Bounds on the spin states of a tetrahedral d⁶ complex

The cluster has eight orbitals and 12 electrons, with model parameters in eV:
- ion A: orbitals xz, yz, xy, z² and x²−y² at ε = −38.2, with xz, yz and xy raised by 2; U = 8, J = 0.8
- ligand L: orbitals xz, yz and xy at ε = 0; no interaction
Each atom has Σ εᵢnᵢ + U Σ nᵢ↑nᵢ↓, plus Kanamori's (U − 5J/2)nᵢnⱼ − 2J Sᵢ·Sⱼ + J(c†ᵢ↑c†ᵢ↓cⱼ↓cⱼ↑ + h.c.) for each pair of its orbitals. The hopping −t Σσ (c†ᵢσ cⱼσ + h.c.) has t = 1.5 for A(xz)–L(xz), A(yz)–L(yz) and A(xy)–L(xy). Ligand orbitals are named after the d orbitals whose symmetry they share.

E(S) is this finite model's lowest energy with total spin S, measured from −133.6 eV, the rounded minimum without hopping. Which spin is lowest, and how much of the Hilbert space does a proof need?

Bounds are rounded outwards (lower ones down, upper ones up, after a tiny safety margin that can shift even round values). Unless stated otherwise, differences and percentages come from the printed numbers, and those marked ≤ are rounded up.

Write n(s) for an atom with n electrons and spin s. The atomic multiplets used below are
- A: 6(2) at −133.6; 6(1) at −131.853; 6(0) at −130.253 and −128.575; 7(3/2) at −132.6 and −130.6; 7(1/2) at −130.2 and −129.161; 8(1) at −124 and −122; 8(0) at −122.4 and −120.930
- L: 0 for any filling

Sort the states of spin S into classes by the multiplet on each atom. If a state's parts have lengths xₖ, then ⟨H⟩ ≥ Σ fₖxₖ² − 2Σ τₖₗxₖxₗ, where fₖ is class k's atomic energy and τₖₗ, for l < k, is the norm of the hopping between two classes. So this comparison matrix's lowest eigenvalue bounds E(S) from below. H also conserves the parity of the electron count in each of {A(xz), L(xz)}, {A(yz), L(yz)}, {A(xy), L(xy)}, A(z²) and A(x²−y²), so each parity sector can have its own matrix, and E(S) is at least the least of their bounds. Numerically a lowest state lies in (even, even, even, even, even) for S = 0, (odd, odd, even, even, even) for S = 1 and (odd, odd, odd, even, odd) for S = 2. There the matrix has 18 classes for S = 0, 17 classes for S = 1 and four classes for S = 2, of which the table lists the main ones.

class | A L | f | τ to earlier rows, S = 0 | τ to earlier rows, S = 1 | τ to earlier rows, S = 2 | x² at the bound, S = 2 | true weight
1 | 6(2) 6(0) | 0 | no such state | no such state | – | 0.692 | 0.692
2 | 7(3/2) 5(1/2) | 1 | no such state | – | no such state | – | –
3 | 6(1) 6(0) | 1.747 | no such state | 1.69 to 2 | no such state | – | –
4 | 7(3/2) 5(1/2) | 3 | no such state | no such state | 2.60 to 1 | 0.292 | 0.292
5 | 6(0) 6(0) | 3.347 | – | no such state | no such state | – | –
6 | 7(1/2) 5(1/2) | 3.4 | 2.54 to 5 | 1.89 to 3 | no such state | – | –
7 | 7(1/2) 5(1/2) | 4.439 | 1.53 to 5 | 1.53 to 3 | no such state | – | –
8 | 6(0) 6(0) | 5.025 | 2.86 to 7 | no such state | no such state | – | –
9 | 8(1) 4(0) | 9.6 | no such state | 2.45 to 2, 1.50 to 6, 1.23 to 7 | no such state | – | –
10 | 8(1) 4(1) | 9.6 | 2.25 to 6, 2.45 to 7 | 1.22 to 2, 1.84 to 6, 1.00 to 7 | no such state | – | –
11 | 8(0) 4(0) | 11.2 | 2.49 to 6, 1.83 to 7 | no such state | no such state | – | –
12 | 8(0) 4(1) | 11.2 | no such state | 2.25 to 6, 1.23 to 7 | no such state | – | –
13 | 8(1) 4(1) | 11.6 | no such state | no such state | 3.00 to 4 | 0.016 | 0.016
14 | 8(0) 4(0) | 12.67 | 1.78 to 7 | no such state | no such state | – | –
the rest | … | … | … | … | … | 0.0001 | 0.0001

With their entries unrounded, the whole matrices' lowest eigenvalues are at least −0.9086, −1.8510 and −1.6883. Next, keep all states below a cut in f. Alone they give an upper bound. Keeping their coupling to the rest, whose own block is replaced by floors from its comparison matrix, gives a lower bound. For S = 2 the cuts keep 2, 8, 35, 44 and 65 of 70 states. The last row is a verified diagonalization, and the others took 1.1 s in all.

method | E(0) | E(1) | E(2)
classes by charge alone | ≥ −0.419 | ≥ −2.368 | ≥ −2.482
classes by multiplet | ≥ −0.909 | ≥ −1.943 | ≥ −1.689
classes by multiplet and parity | ≥ −0.909 | ≥ −1.851 | ≥ −1.689
cut at 1 eV | ≥ −0.909 | ≥ −1.851 | [−1.689, 0.001]
cut at 3 eV | ≥ −0.909 | [−1.851, −0.357] | [−1.689, 0.001]
cut at 6 eV | [−0.909, 0.517] | [−1.851, −0.963] | [−1.689, −1.499]
cut at 10 eV | [−0.224, 0.153] | [−1.605, −1.479] | [−1.689, −1.499]
cut at 16 eV | [−0.217, −0.164] | [−1.590, −1.553] | [−1.689, −1.684]
all states | [−0.2032, −0.2031] | [−1.5809, −1.5808] | [−1.6883, −1.6882]

For S = 2 the multiplet bound in the sector shown is tight to 10⁻⁶ eV before rounding. Finer classes needn't help: for S = 0, splitting the charge classes by multiplet lowers the bound. The ground state is a quintet, and the triplet is 107.3 to 107.5 meV higher. Given its upper bound, the rows down to the cut at 10 eV already exclude the other spins shown. Comparing the bounds by multiplet and parity with each other would wrongly favour S = 1.

With every hopping scaled, the bound by multiplet and parity and a numerical eigenvector give these brackets.

factor | E(0) | E(1) | E(2) | width/|E(2)|
0.25 | [2.618, 2.644] | [0.7321, 0.7370] | [−0.13660, −0.13659] | ≤0.01%
0.5 | [1.620, 1.779] | [0.080, 0.126] | [−0.50809, −0.50808] | ≤0.01%
1.5 | [−3.812, −2.410] | [−4.271, −3.628] | [−3.18631, −3.18630] | ≤0.01%
2 | [−6.905, −4.768] | [−6.974, −5.877] | [−4.86275, −4.86274] | ≤0.01%